Choosing moments to bound the energy of a 10-site piece of the square lattice in the Hubbard model

The sites, with one orbital each, lie on a square grid:

 1   2   3   4
 5       6   7
 8   9  10

The 11 nearest-neighbour bonds are 1–2–3–4, 6–7, 8–9–10, 1–5, 3–6, 4–7, 5–8 and 6–10. The Hamiltonian is H = −t Σ hᵢⱼ + U Σ nᵢ↑nᵢ↓, where hᵢⱼ = Σσ (c†ᵢσ cⱼσ + h.c.) hops along a bond. Here t = 1 and U = 4, so energies are in units of t.

E₀ is the lowest energy of this finite lattice model with 10 electrons. Which of 10 families of constraints raise a lower bound on it most cheaply?

Bounds are rounded outwards (lower ones down, upper ones up), and in the table of candidates, shares between 1.5% and 2% are rounded down. Unless stated otherwise, gaps and percentages come from the printed numbers.

The one-electron levels are ±2.335, ±1.715, ±1.450, ±0.661 and ±0.261, so 10 free electrons close a shell below a gap of 0.522, at a total of −12.84. With the interaction, the best determinant found, which breaks spin symmetry with |n↑ − n↓| up to 0.81, gives E₀ ≤ −4.9868, and a Lanczos vector of spin 0 over 63,504 determinants gives E₀ ≤ −5.9767. Their difference, 0.9899, serves as the correlation energy.

A ground state makes the matrix ⟨A†B⟩ positive semidefinite for A, B in any list of operators, and has ⟨A†(Σnᵢ − 10)⟩ = 0, so the least ⟨H⟩ under these conditions is a lower bound. The first list has 1, cᵢσ, nᵢ, nᵢ↑nᵢ↓, cᵢ↑cᵢ↓, the spins Sᵢ and their adjoints. Averaging over spin rotations, particle–hole conjugation and the symmetry (1↔9, 2↔10, 3↔6, 4↔7, 5↔8) leaves 120 unknown moments, and the bound is −12.8423, which up to rounding is no better than dropping the interaction. No state has the optimal moments found. They make site 3 empty, single and double with probabilities p₀ = 0.000, p₁ = 1.000 and p₂ = 0.000, for which Cauchy–Schwarz limits √(⟨h₂₃⟩² + ⟨h₃₄⟩² + ⟨h₃₆⟩²) to √(8p₁)(√p₀ + √p₂) = 0.00, yet they have √(1.434² + 1.188² + 0.304²) = 1.89.

At site 3 the equations of motion are
  [c₃↑, H] = −c₂↑ − c₄↑ − c₆↑ + 4n₃↓c₃↑,
  [n₃↓c₃↑, H] = 4n₃↓c₃↑ − (n₃↓c₂↑ − S⁻₃c₂↓ + c†₂↓c₃↑c₃↓) − (n₃↓c₄↑ − S⁻₃c₄↓ + c†₄↓c₃↑c₃↓) − (n₃↓c₆↑ − S⁻₃c₆↓ + c†₆↓c₃↑c₃↓).
They suggest some of these 10 candidates, each taken together with adjoints, spin-rotated images and i ↔ j:
- Hubbard operators: nᵢ↓cᵢ↑ on the 10 sites
- hops: Σσ c†ᵢσ cⱼσ on the 11 bonds
- singlet pairs: cᵢ↑cⱼ↓ − cᵢ↓cⱼ↑ on the 11 bonds
- spin-dressed electrons: Sᶻᵢcⱼ↑ + S⁻ᵢcⱼ↓ on the 11 bonds
- charge-dressed electrons: nᵢcⱼ↑ on the 11 bonds
- pair-dressed holes: c†ⱼ↓cᵢ↑cᵢ↓ on the 11 bonds
- electron triples: cᵢ↑cᵢ↓cⱼ↑ on the 11 bonds
- spin twists: Sᵢ×Sⱼ on the 11 bonds
- distant spin dressings: Sᶻᵢcₖ↑ + S⁻ᵢcₖ↓ on the 12 pairs i, k two bonds apart
- three-site density matrices: ρ ⪰ 0 on the 14 connected triples

Each round tries every candidate left. The table gives the share of the remaining gap that it closes, and in brackets the moments that it adds. Of those that close at least 2% and a third of the round's largest share, the best per added moment is kept. A row ends when its family is kept. We stop after six rounds. Figures for sets whose bounds aren't printed use unrounded values.

candidate | round 1 | round 2 | round 3 | round 4 | round 5 | round 6
Hubbard operators | 85% (35)
hops | 45% (106) | 0% (106) | 0% (106) | <0.1% (106) | 0.1% (92) | 0.2% (85)
singlet pairs | 48% (31) | 0% (31) | 0% (31) | 0% (31) | 0% (31) | 0% (24)
spin-dressed electrons | 0% (103) | 53% (140)
charge-dressed electrons | 57% (103) | 13% (140) | 3% (222) | 2% (222) | 3% (300)
pair-dressed holes | 48% (89) | 5% (133) | 1.9% (229) | 1% (229) | 1% (307) | 13% (382)
electron triples | 0% (73) | 0% (66) | 0% (66) | 0% (66) | 0% (66) | 0% (59)
spin twists | 0% (31) | 0% (31) | 17% (31)
distant spin dressings | 0% (117) | 34% (165) | 37% (269) | 26% (269)
three-site density matrices | 72% (257) | 19% (238) | 25% (203) | 10% (196) | 1% (182) | 7% (147)

round | added | moments | largest block | seconds for the kept set | E₀ ≥ | gap/correlation energy
1 | Hubbard operators | 155 | 10 | 0.04 | −7.0371 | 107%
2 | spin-dressed electrons | 295 | 21 | 0.09 | −6.4759 | 50%
3 | spin twists | 326 | 21 | 0.1 | −6.3933 | 42%
4 | distant spin dressings | 595 | 33 | 0.3 | −6.2842 | 31%
5 | charge-dressed electrons | 895 | 44 | 0.4 | −6.2751 | 30%
6 | three-site density matrices | 1042 | 44 | 1.1 | −6.2530 | 28%

The spin-dressed electrons work together with the Hubbard operators: they raise the bound by under 0.001 in round 1, but by 0.5612 in round 2. Once the Hubbard operators are in, the gain from three-site density matrices falls from 4.936 to 0.205. Leaving one family out of the final set multiplies its gap by 2.6 (Hubbard operators), 1.71 (spin-dressed electrons), 1.03 (spin twists), 1.26 (distant spin dressings), 1.10 (charge-dressed electrons) and 1.08 (three-site density matrices).

Here are some uncertified moments of the optima found, beside the symmetry-averaged trial state's. Spin correlations are left out where the energy needn't fix them yet.

moment | round 1 | round 2 | round 6 | trial state
⟨n₁↑n₁↓⟩ | 0.089 | 0.094 | 0.098 | 0.099
⟨n₂↑n₂↓⟩ | 0.087 | 0.094 | 0.099 | 0.099
⟨n₃↑n₃↓⟩ | 0.094 | 0.102 | 0.107 | 0.107
⟨n₄↑n₄↓⟩ | 0.074 | 0.081 | 0.087 | 0.089
⟨n₅↑n₅↓⟩ | 0.088 | 0.094 | 0.098 | 0.099
⟨h₁₂⟩ | 1.037 | 0.987 | 0.969 | 0.920
⟨h₁₅⟩ | 1.029 | 1.015 | 1.022 | 1.024
⟨h₂₃⟩ | 0.993 | 1.003 | 1.022 | 1.015
⟨h₃₄⟩ | 0.835 | 0.818 | 0.812 | 0.761
⟨h₃₆⟩ | 0.688 | 0.604 | 0.585 | 0.566
⟨S₁·S₂⟩ | – | −0.380 | −0.325 | −0.297
⟨S₁·S₅⟩ | – | −0.402 | −0.358 | −0.359
⟨S₂·S₃⟩ | – | −0.393 | −0.347 | −0.349
⟨S₃·S₄⟩ | – | −0.354 | −0.286 | −0.256

The mean occupations per one-electron orbital, each rounded on its own, are:

level | round 1 | round 2 | round 6 | trial state
−2.335 | 1.919 | 1.868 | 1.856 | 1.855
−1.715 | 1.864 | 1.827 | 1.821 | 1.804
−1.450 | 1.823 | 1.801 | 1.805 | 1.775
−0.661 | 1.551 | 1.603 | 1.626 | 1.572
−0.261 | 1.252 | 1.352 | 1.367 | 1.329
0.261 | 0.748 | 0.648 | 0.633 | 0.671
0.661 | 0.449 | 0.397 | 0.374 | 0.428
1.450 | 0.177 | 0.199 | 0.195 | 0.225
1.715 | 0.136 | 0.173 | 0.179 | 0.196
2.335 | 0.081 | 0.132 | 0.144 | 0.145

With the multipliers checked in interval arithmetic, the families kept give −6.2530 ≤ E₀ ≤ −5.9767. For other values of U, here is the bracket with the first list and Hubbard operators, and the share of it that one more family closes.

U | −8 | −2 | 1 | 2 | 8 | 16
E₀ ≤ | −43.499 | −18.618 | −10.532 | −8.618 | −3.499 | −1.848
E₀ ≥ | −44.605 | −19.201 | −10.741 | −9.201 | −4.605 | −2.603
hops | 0% | 0% | 0% | 0% | 0% | 0%
singlet pairs | 0% | 0% | 0% | 0% | 0% | 0%
spin-dressed electrons | 10% | 13% | 49% | 53% | 54% | 56%
charge-dressed electrons | 18% | 13% | 9% | 10% | 16% | 16%
pair-dressed holes | 14% | 8% | 6% | 5% | 4% | 2%
electron triples | 0% | 0% | 0% | 0% | 0% | 0%
spin twists | 0% | 0% | 0% | 0% | 0% | 0%
distant spin dressings | 4% | 24% | 46% | 40% | 26% | 14%
three-site density matrices | 35% | 9% | 5% | 9% | 35% | 48%